Conditions for an energy difference from 2-RDM bounds: 8 electrons in 6 orbitals of the molecule NCC=S

The molecule C₂H₅NS (SMILES NCC=S, with its heavy atoms numbered from the left). Bond lengths in Å: C2–C3 1.49; C3–S 1.61. We keep 8 electrons in 6 atom-centred combinations of RHF/6-31G orbitals, and freeze the other 32. They are 1 = sp(C2→C3), 2 = sp(C3→C2), 3 = s(S), 4 = p(C3), 5 = p(S), 6 = p′(S).

H = Σ h_pq E_pq + ½ Σ (pq|rs)(E_pq E_rs − δ_qr E_ps), where E_pq = a_p†a_q + b_p†b_q, and a and b annihilate up and down electrons. Our bounds are for this finite model, defined by these rounded integrals, with h_pq = h_qp, (pq|rs) = (qp|rs) = (rs|pq) and all others zero. Repulsion integrals under 2 were replaced by their mean field. All energies are in millihartree.
h11 = −2259, h22 = −2810, h33 = −3228, h44 = −2646, h55 = −2851, h66 = −2848, h12 = −497, h13 = −13, h15 = 2, h16 = 10, h23 = 36, h24 = 4, h26 = −80, h34 = 1, h35 = 1, h36 = −24, h45 = −78
(11|11) = 801, (11|22) = 499, (11|33) = 182, (11|44) = 374, (11|55) = 202, (11|66) = 203, (22|22) = 810, (22|33) = 237, (22|44) = 608, (22|55) = 267, (22|66) = 268, (33|33) = 558, (33|44) = 245, (33|55) = 467, (33|66) = 462, (44|44) = 610, (44|55) = 280, (44|66) = 272, (55|55) = 476, (55|66) = 420, (66|66) = 469
(12|12) = 14, (14|14) = 2, (24|24) = 67, (26|26) = 3, (35|35) = 93, (36|36) = 91, (45|45) = 4, (56|56) = 26
(11|12) = 18, (11|13) = −10, (11|14) = −2, (11|16) = −2, (11|26) = −9, (11|36) = 12, (11|45) = −9, (22|12) = 23, (22|13) = −6, (22|16) = −2, (22|23) = 2, (22|26) = −17, (22|36) = 6, (22|45) = −18, (33|13) = 4, (33|16) = 4, (33|45) = −9, (44|12) = 3, (44|13) = −5, (44|16) = −2, (44|26) = −5, (44|45) = −12, (55|13) = 2, (55|16) = 3, (55|23) = −3, (55|26) = 3, (55|45) = −2, (66|13) = 2, (66|16) = 3, (66|23) = −3, (66|26) = 4, (66|45) = −2
(12|36) = 2, (13|36) = 2, (14|24) = 3, (15|24) = 2, (16|36) = 2, (23|36) = −4, (24|25) = −5, (24|34) = −3, (24|35) = 6, (24|46) = −2, (24|56) = 2, (25|35) = −3, (26|36) = −3, (26|45) = 2, (34|35) = −7

Let Δ be the energy of the lowest doublet with 7 electrons less that of the lowest singlet with 8, which is an ionization energy within these orbitals. The difference of two lower bounds only estimates Δ. A rigorous window takes each lower bound against the other state's upper bound, so its width is the sum of the two gaps. Which conditions narrow it? The variational 2-RDM (two-electron reduced density matrix) lower bound, or bootstrap, is a semidefinite program. Its unknowns are the one- and two-body moments (expectation values), and it minimizes ⟨H⟩ under conditions that the true state meets. The moments that it finds, the minimizer, need not be those of any state. They can be taken real, and averaged over spin rotations. For an open shell, averaging over rotations makes the program smaller but the bound weaker. We start with the sum rules ⟨N⟩ = 8, ⟨E_pq N⟩ = 8⟨E_pq⟩ and ⟨S²⟩ = 0 for the singlet, or ⟨N⟩ = 7, ⟨E_pq N⟩ = 7⟨E_pq⟩ and ⟨S²⟩ = ¾ for the doublet, and with ⟨O†O⟩ ≥ 0 for every O that removes two electrons (the P condition), adds two (Q) or moves one (G). At each step we try further conditions, going on to larger ones, up to a limit, if none gains much. We shortlist them by their results, and from that list keep for both states the cheapest that narrows the window at least two thirds as much as the best. Where a cost differs between the states we give the larger.

For orbital 1, say, α1 = a1†a1, β1 = b1†b1, α1′ = 1 − α1, n1 = E11, q1 = n1 − 1, S1 is its spin, and s1 projects on single occupation. Numbers are computed in floating point unless they are called proved. Proved bounds are rounded outwards. Unproved energies and gains can be off by 1 in their last digit, as we round them so that they add up. Working uses the printed numbers, an expectation value given without working uses the unrounded moments, and a 0 may be a small number rounded.

The upper bounds come from trial states. Their main configurations are given as the number of electrons in each orbital, with their weights rounded down.
With 8 electrons, the lowest singlet eigenvector is at −14339.004, with 112112 38.2%, 022112 14.8%, 112022 13.9%, 202112 12.8%, 022022 6.7%, 112202 4.1%.
With 7 electrons, the lowest doublet eigenvector is at −13980.643, with 112111 29.2%, 112021 24.3%, 022021 13.6%, 022111 13.3%, 202111 8.4%, 202021 5.8%.
They put Δ at 358.361.

Step 1. P, Q and G leave gaps of 1.782 and 6.514. So the difference of the two lower bounds has an error of −4.732, and the window on Δ has width 8.296.

We look at the singlet. We show a few of the moments, rounded, in units of 10⁻⁴. We mostly pick ones that differ a lot from the trial state's, or that a test below depends on.
moment | meaning | trial state | minimizer
S1·S4 | spin correlation of sp(C2→C3) and p(C3) | −175 | −243
S1·S5 | spin correlation of sp(C2→C3) and p(S) | 165 | 240
S2·S4 | spin correlation of sp(C3→C2) and p(C3) | 166 | 243
S2·S5 | spin correlation of sp(C3→C2) and p(S) | −177 | −246
S4·S5 | spin correlation of p(C3) and p(S) | −5030 | −5056
E26 | an electron from p′(S) to sp(C3→C2) | 1364 | 1369
E42E52 | electrons from sp(C3→C2) to p(C3) and from sp(C3→C2) to p(S) | 73 | 219
Against the trial state, the minimizer changes the terms of H that move no electrons by −3.48. Among the others, it saves most on moving two electrons from sp(C3→C2) to p(C3) and p(S) (−0.15), then an electron from p′(S) to sp(C3→C2) (−0.09), then two electrons from sp(C2→C3) and sp(C3→C2) to p(C3) (−0.06).

To find the numbered tests, we scan thousands of simple inequalities at the minimizer, and pick a few that it breaks, favouring short ones with a large estimated gain. For contrast, we sometimes add one that it meets.

Erdahl's T2 condition is ⟨O†O + OO†⟩ ≥ 0 for any sum O of products of a creator followed by two annihilators. The three-body terms cancel.
(1) This tests the spins and occupations of sp(C3→C2), p(C3) and p(S) with the T2 operators u = b5†a4a5 and v = b2†a2a4, writing (u,v) for ⟨u†v + vu†⟩.
(u,u) = ⟨α4α5β5′ + α4′α5′β5⟩ = ⟨β5 + α4α5 − α4β5 − α5β5⟩ = 5911 + 12 − 3382 − 2538 = 3
(v,v) = ⟨α2β2′α4 + α2′β2α4′⟩ = ⟨β2 − α2β2 + α2α4 − β2α4⟩ = 5304 − 2415 + 2188 − 2026 = 3051
(u,v) = ⟨a2†b5†b2a5⟩ = 164
For O = 19u − v, (O,O) = 361(3) + 3051 − 38(164) = −2098, which is impossible. The trial state gives 985.

We look at the doublet.
moment | meaning | trial state | minimizer
S1·S2 | spin correlation of sp(C2→C3) and sp(C3→C2) | −4141 | −4224
S4·S6 | spin correlation of p(C3) and p′(S) | −469 | −635
S5·S6 | spin correlation of p(S) and p′(S) | 418 | 591
E62 | an electron from sp(C3→C2) to p′(S) | 1324 | 1462
E62E45 | electrons from sp(C3→C2) to p′(S) and from p(S) to p(C3) | 1453 | 1948
Against the trial state, the minimizer changes the terms of H that move no electrons by −11.12. Among the others, it saves most on moving an electron from sp(C3→C2) to p′(S) (−2.48), then a pair from sp(C3→C2) to p(C3) (−0.90).

T1 is like T2, but for products of three annihilators.
(2) This tests the amplitude for moving two electrons from sp(C3→C2) and p(S) to p(C3) and p′(S) with the T1 operators u = a1a2a4, v = a1a2a5 and w = a1a4a6.
(u,u) = ⟨α1α2α4 + α1′α2′α4′⟩ = ⟨1 − α1 − α2 − α4 + α1α2 + α1α4 + α2α4⟩ = 20
(v,v) = ⟨α1α2α5 + α1′α2′α5′⟩ = ⟨1 − α1 − α2 − α5 + α1α2 + α1α5 + α2α5⟩ = 106
(w,w) = ⟨α1α4α6 + α1′α4′α6′⟩ = ⟨1 − α1 − α4 − α6 + α1α4 + α1α6 + α4α6⟩ = 2473
(u,v) = ⟨−a5†a4 + a5†a4α1 + a5†a4α2⟩ = 22
(u,w) = ⟨a6†a2 − a6†a2α1 − a6†a2α4⟩ = 187
(v,w) = ⟨a4†a6†a5a2⟩ = −445
For O = 5u − 4v − w, (O,O) = 25(20) + 16(106) + 2473 − 40(22) − 10(187) + 8(−445) = −1641, which is impossible. The trial state gives 347.

(3) This tests the amplitude for moving two electrons from sp(C3→C2) and p(S) to p(C3) and p′(S) with the T2 operators u = b5†a1a2, v = b4†a1a2 and w = b5†a1a6.
(u,u) = ⟨α1α2β5′ + α1′α2′β5⟩ = ⟨β5 + α1α2 − α1β5 − α2β5⟩ = 10
(v,v) = ⟨α1α2β4′ + α1′α2′β4⟩ = ⟨β4 + α1α2 − α1β4 − α2β4⟩ = 116
(w,w) = ⟨α1β5′α6 + α1′β5α6′⟩ = ⟨β5 − α1β5 + α1α6 − β5α6⟩ = 2997
(u,v) = ⟨b5†b4 − b5†b4α1 − b5†b4α2⟩ = −22
(u,w) = ⟨a6†a2α1 − a6†a2β5⟩ = −189
(v,w) = ⟨−a6†b4†b5a2⟩ = −529
For O = 5u + 4v + w, (O,O) = 25(10) + 16(116) + 2997 + 40(−22) + 10(−189) + 8(−529) = −1899, which is impossible. The trial state gives 759.

T2′ extends T2 by letting each of its two squares add its own single annihilators, on any of the same orbitals, to O. Braces limit O to some orbitals. Three sets in braces give the orbitals for each of O's three factors. Doublet or quartet limits O to that spin.
A condition's cost is its number of Lagrange multipliers: one for an equation or inequality, and r(r + 1)/2 for each spin block with r rows, which makes 2034 for P, Q and G. Its gain is the rise in the bound when we add it and solve again.
To search for good orbitals for a type of condition, we estimate the gains of many choices for one state, solve with up to three of the most promising, and list the best for that state. Other candidates may just take the orbitals of a numbered test. In all we solve with 14 conditions, and list 9.
condition | cost | singlet's gain | doublet's gain | error | width
(1) with any coefficients | 3 | 0.209 | 0.000 | −4.941 | 8.087
(2) with any coefficients | 6 | 0.000 | 0.607 | −4.125 | 7.689
T1 on {4,5,6} | 37 | 0.000 | 0.341 | −4.391 | 7.955
T2 on {4,5}†{1}{2,6} | 46 | 0.365 | 0.979 | −4.118 | 6.952
T1 on {1}{2,6}{4,5} | 46 | 0.250 | 1.130 | −3.852 | 6.916
T2′ on {1,3} | 81 | 0.000 | 0.000 | −4.732 | 8.296
T2′ on {1,2} | 81 | 0.000 | 0.000 | −4.732 | 8.296
doublet T1 on {1,2}{4,5}{1,2,6} | 136 | 0.590 | 2.308 | −3.014 | 5.398
T2′ on {1,2,6}†{4}{5} | 142 | 0.100 | 0.345 | −4.487 | 7.851
We keep doublet T1 on {1,2}{4,5}{1,2,6}, and the gaps become 1.192 and 4.206.

Step 2. The doublet has the larger gap.
moment | meaning | trial state | minimizer
S4·S5 | spin correlation of p(C3) and p(S) | −3859 | −3967
S4·S6 | spin correlation of p(C3) and p′(S) | −469 | −577
S5·S6 | spin correlation of p(S) and p′(S) | 418 | 610
E62 | an electron from sp(C3→C2) to p′(S) | 1324 | 1458
E42² | a pair from sp(C3→C2) to p(C3) | −172 | −252

The negative eigenvalues of the whole T1 matrix, over spin orbitals, add up to −759 in those units, with most weight on products of the orbitals 456 (29%), 126 (10%), 124 (7%) and 145 (5%). Those of T2 add up to −3317, led by 6†45 (6%), 5†56 (6%), 5†45 (6%) and 4†45 (4%).

(4) This tests the spins and occupations of p(C3), p(S) and p′(S) with the T1 operators u = a4a5b6 and v = a4b5a6.
(u,u) = ⟨α4α5β6 + α4′α5′β6′⟩ = ⟨1 − α4 − α5 − β6 + α4α5 + α4β6 + α5β6⟩ = 10000 − 2988 − 6995 − 5059 + 4 + 1740 + 3296 = −2, which is already impossible
(v,v) = ⟨α4β5α6 + α4′β5′α6′⟩ = ⟨1 − α4 − β5 − α6 + α4β5 + α4α6 + β5α6⟩ = 10000 − 2988 − 6995 − 5059 + 2648 + 1355 + 3296 = 2257
(u,v) = ⟨−a5†b6†b5a6⟩ = 407
For O = 6u − v, (O,O) = 36(−2) + 2257 − 12(407) = −2699, which is impossible. The trial state gives 404.

(5) The spin of p(S) can couple to s(S) only while that holds one electron, and S3·S5 is −¾ in a singlet and ¼ in a triplet. So S3·S5 ≤ ¼ s3.
⟨¼ s3 − S3·S5⟩ = ¼(20.9) − 3.3 = 1.925, so it holds. The trial state gives 4.3.

(6) W = 5 S4·S5 − 3 S5·S6 vanishes unless p(S) has an unpaired electron. If only orbital 4 has one too, W ≥ −15/4, and if only 6 has, W ≥ −¾. If both have, W is ½ in the quartet and −4 or 3 in the doublets. So W ≥ −4 s5.
⟨4 s5 + 5 S4·S5 − 3 S5·S6⟩ = 4(5318) + 5(−3967) − 3(610) = −393, which is impossible. The trial state gives 345. Mixing in 393/738 ≈ 53% of the trial state would repair it, so alone it can close at most that much of the gap.

We can ask that a few orbitals have a positive reduced density matrix, with only the electron numbers and spins that the other orbitals can complete. Its higher moments are new unknowns, shared with any other condition on those orbitals.
We solve with 9 conditions, and list 5.
condition | cost | singlet's gain | doublet's gain | error | width
(6) alone | 1 | 0.000 | 0.171 | −2.843 | 5.227
(5) for every choice of orbitals | 30 | 0.000 | 0.000 | −3.014 | 5.398
T1 on {4,5,6} | 37 | 0.000 | 0.988 | −2.026 | 4.410
density matrix of {4,5,6} | 104 | 0.002 | 1.098 | −1.918 | 4.298
(6) for every choice of orbitals | 120 | 0.000 | 0.171 | −2.843 | 5.227
We keep T1 on {4,5,6}, and the gaps become 1.192 and 3.218.

Step 3. The doublet has the larger gap.
moment | meaning | trial state | minimizer
S1·S4 | spin correlation of sp(C2→C3) and p(C3) | −131 | −211
S1·S5 | spin correlation of sp(C2→C3) and p(S) | 122 | 191
S1·S6 | spin correlation of sp(C2→C3) and p′(S) | 124 | 168
E62 | an electron from sp(C3→C2) to p′(S) | 1324 | 1445
E61q2 | an electron from sp(C2→C3) to p′(S), times excess electrons in sp(C3→C2) | −629 | −719

(7) This tests the amplitude for moving an electron from sp(C2→C3) to p′(S) with the T1 operators u = a1a2b6, v = a2a6b6 and w = a1a3b6.
(u,u) = ⟨α1α2β6 + α1′α2′β6′⟩ = ⟨1 − α1 − α2 − β6 + α1α2 + α1β6 + α2β6⟩ = 1
(v,v) = ⟨α2α6β6 + α2′α6′β6′⟩ = ⟨1 − α2 − α6 − β6 + α2α6 + α2β6 + α6β6⟩ = 50
(w,w) = ⟨α1α3β6 + α1′α3′β6′⟩ = ⟨α3′ − α1α3′ + α1β6 − α3′β6⟩ = 2102
(u,v) = ⟨a6†a1 − a6†a1α2 − a6†a1β6⟩ = 21
(u,w) = ⟨−a2†a3 + a2†a3α1 + a2†a3β6⟩ = −100
(v,w) = ⟨a2†a6†a3a1⟩ = 41
For O = 16u − 6v + w, (O,O) = 256(1) + 36(50) + 2102 − 192(21) + 32(−100) − 12(41) = −3566, which is impossible. The trial state gives 1790. So alone it can close at most 3566/5356 ≈ 67% of the gap.

We solve with 28 conditions, and list 11. From a long list like this one we also drop some at random, but never the best of all for that state.
condition | cost | singlet's gain | doublet's gain | error | width
(7) alone | 1 | 0.000 | 0.104 | −1.922 | 4.306
T1 on {6}{1,6}{2,3} | 24 | 0.000 | 0.123 | −1.903 | 4.287
T1 on {1,2}{1,6}{2,3,6} | 130 | 0.101 | 0.397 | −1.730 | 3.912
doublet T1 on {2,4}{1,2,4}{1,4,5} | 136 | 0.195 | 0.023 | −2.198 | 4.192
T2′ on {1,6}†{2}{1,2,6} | 146 | 0.000 | 0.031 | −1.995 | 4.379
T1 on {1,2,3,6} | 220 | 0.116 | 0.420 | −1.722 | 3.874
T2′ on {1,2,6}†{4,5}{4,5} | 259 | 0.154 | 0.132 | −2.048 | 4.124
T1 on {1,2}{1,2,4}{2,3,4,6} | 328 | 0.254 | 0.765 | −1.515 | 3.391
T1 on {1,2}{2,4,6}{1,2,3,5,6} | 846 | 0.712 | 1.254 | −1.484 | 2.444
T1 on {1,2,3,4,6} | 875 | 0.404 | 0.990 | −1.440 | 3.016
T2′ on {1,2,3,6}†{1,2}{1,2,6} | 898 | 0.082 | 0.244 | −1.864 | 4.084
We keep T1 on {1,2}{2,4,6}{1,2,3,5,6}, and the gaps become 0.480 and 1.964.

Step 4. The doublet has the larger gap.
moment | meaning | trial state | minimizer
s4 | p(C3) singly occupied | 5223 | 5242
S1·S5 | spin correlation of sp(C2→C3) and p(S) | 122 | 173
S4·S6 | spin correlation of p(C3) and p′(S) | −469 | −537
S5·S6 | spin correlation of p(S) and p′(S) | 418 | 475
E62 | an electron from sp(C3→C2) to p′(S) | 1324 | 1421

(8) This tests the amplitude for moving a pair from sp(C3→C2) to p(C3) with the T1 operators u = a4b4a5, v = a2b2a5 and w = a3b3a4.
(u,u) = ⟨α4β4α5 + α4′β4′α5′⟩ = ⟨1 − α4 − β4 − α5 + α4β4 + α4α5 + β4α5⟩ = 3
(v,v) = ⟨α2β2α5 + α2′β2′α5′⟩ = ⟨1 − α2 − β2 − α5 + α2β2 + α2α5 + β2α5⟩ = 2602
(w,w) = ⟨α3β3α4 + α3′β3′α4′⟩ = ⟨α4 + α3′β3′ − α3′α4 − β3′α4⟩ = 2944
(u,v) = ⟨a4†b4†b2a2⟩ = −118
(u,w) = ⟨−a5†b4†b3a3⟩ = −105
(v,w) = 0
For O = 20u + v + w, (O,O) = 400(3) + 2602 + 2944 + 40(−118) + 40(−105) + 2(0) = −2174, which is impossible. The trial state gives 2191.

(9) This tests the amplitude for moving an electron from sp(C3→C2) to p′(S) with the T2 operators u = a6†a4a5, v = a2†a4a5 and w = b6†a4b5.
(u,u) = ⟨α4α5α6′ + α4′α5′α6⟩ = ⟨α6 + α4α5 − α4α6 − α5α6⟩ = 5049 + 25 − 1345 − 3692 = 37
(v,v) = ⟨α2′α4α5 + α2α4′α5′⟩ = ⟨α2 − α2α4 − α2α5 + α4α5⟩ = 5633 − 1634 − 4002 + 25 = 22
(w,w) = ⟨α4β5β6′ + α4′β5′β6⟩ = ⟨β6 + α4β5 − α4β6 − β5β6⟩ = 5049 + 2609 − 1703 − 3692 = 2263
(u,v) = ⟨a6†a2 − a6†a2α4 − a6†a2α5⟩ = 711 − 244 − 455 = 12
(u,w) = ⟨a5†b6†b5a6⟩ = −317
(v,w) = ⟨a5†b6†b5a2⟩ = 35
For O = 7u − 3v + w, (O,O) = 49(37) + 9(22) + 2263 − 42(12) + 14(−317) − 6(35) = −878, which is impossible. The trial state gives 598.

We solve with 23 conditions, and list 10.
condition | cost | singlet's gain | doublet's gain | error | width
(8) with any coefficients | 6 | 0.000 | 0.042 | −1.442 | 2.402
(9) with any coefficients | 6 | 0.000 | 0.060 | −1.424 | 2.384
T2′ on {2,3} | 81 | 0.000 | 0.010 | −1.474 | 2.434
T1 on {2,4}{3,5}{2,3,4} | 115 | 0.000 | 0.052 | −1.432 | 2.392
T1 on {2,4,5,6} | 220 | 0.000 | 0.099 | −1.385 | 2.345
T1 on {1,2,4,5,6} | 875 | 0.115 | 0.343 | −1.256 | 1.986
T1 on {1,2,6}{2,4,5}{1,3,4,5,6} | 1602 | 0.186 | 0.490 | −1.180 | 1.768
quartet T2 on {1,2,3,4,5,6}†{1,4,5,6}{2,4,5,6} | 1830 | 0.304 | 0.236 | −1.552 | 1.904
all of T1 | 2695 | 0.290 | 0.733 | −1.041 | 1.421
T2′ on {2,4,5,6} | 2928 | 0.134 | 0.376 | −1.242 | 1.934
We keep all of T1, and the gaps become 0.190 and 1.231.

Step 5. The doublet has the larger gap.
moment | meaning | trial state | minimizer
q6 | excess electrons in p′(S) | 43 | 88
s6 | p′(S) singly occupied | 9815 | 9763
S1·S5 | spin correlation of sp(C2→C3) and p(S) | 122 | 146
E62 | an electron from sp(C3→C2) to p′(S) | 1324 | 1392
E53² | a pair from s(S) to p(S) | −53 | −74

We solve with 5 conditions, and list 2.
condition | cost | singlet's gain | doublet's gain | error | width
density matrix of {2,4,5,6} | 846 | 0.112 | 0.348 | −0.805 | 0.961
T2′ on {1,3,4,5}†{1,6}{1,2,4} | 1806 | 0.000 | 0.103 | −0.938 | 1.318
We keep the density matrix of {2,4,5,6}, and the gaps become 0.078 and 0.883.

For comparison, P, Q and G would leave 0.190 and 1.231 with all of T1 at a cost of 2695, or 0.007 and 0.239 with all of T2′ at a cost of 30201.

For the member of the multiplet with Sz = S, which S₊ annihilates, instead of the average over rotations, P, Q and G alone would cost 5772 and leave an energy gap of 2.942 for the doublet.

For the conditions that we kept, the Lagrange multipliers write H as a constant plus terms with nonnegative expectation values (a sum-of-squares certificate, too long to print). Rounding them and the trial states, checking in exact arithmetic and rounding the result outwards proves −14339.082 ≤ E(singlet) ≤ −14339.003 and −13981.527 ≤ E(doublet) ≤ −13980.642.
So 357.476 ≤ Δ ≤ 358.440.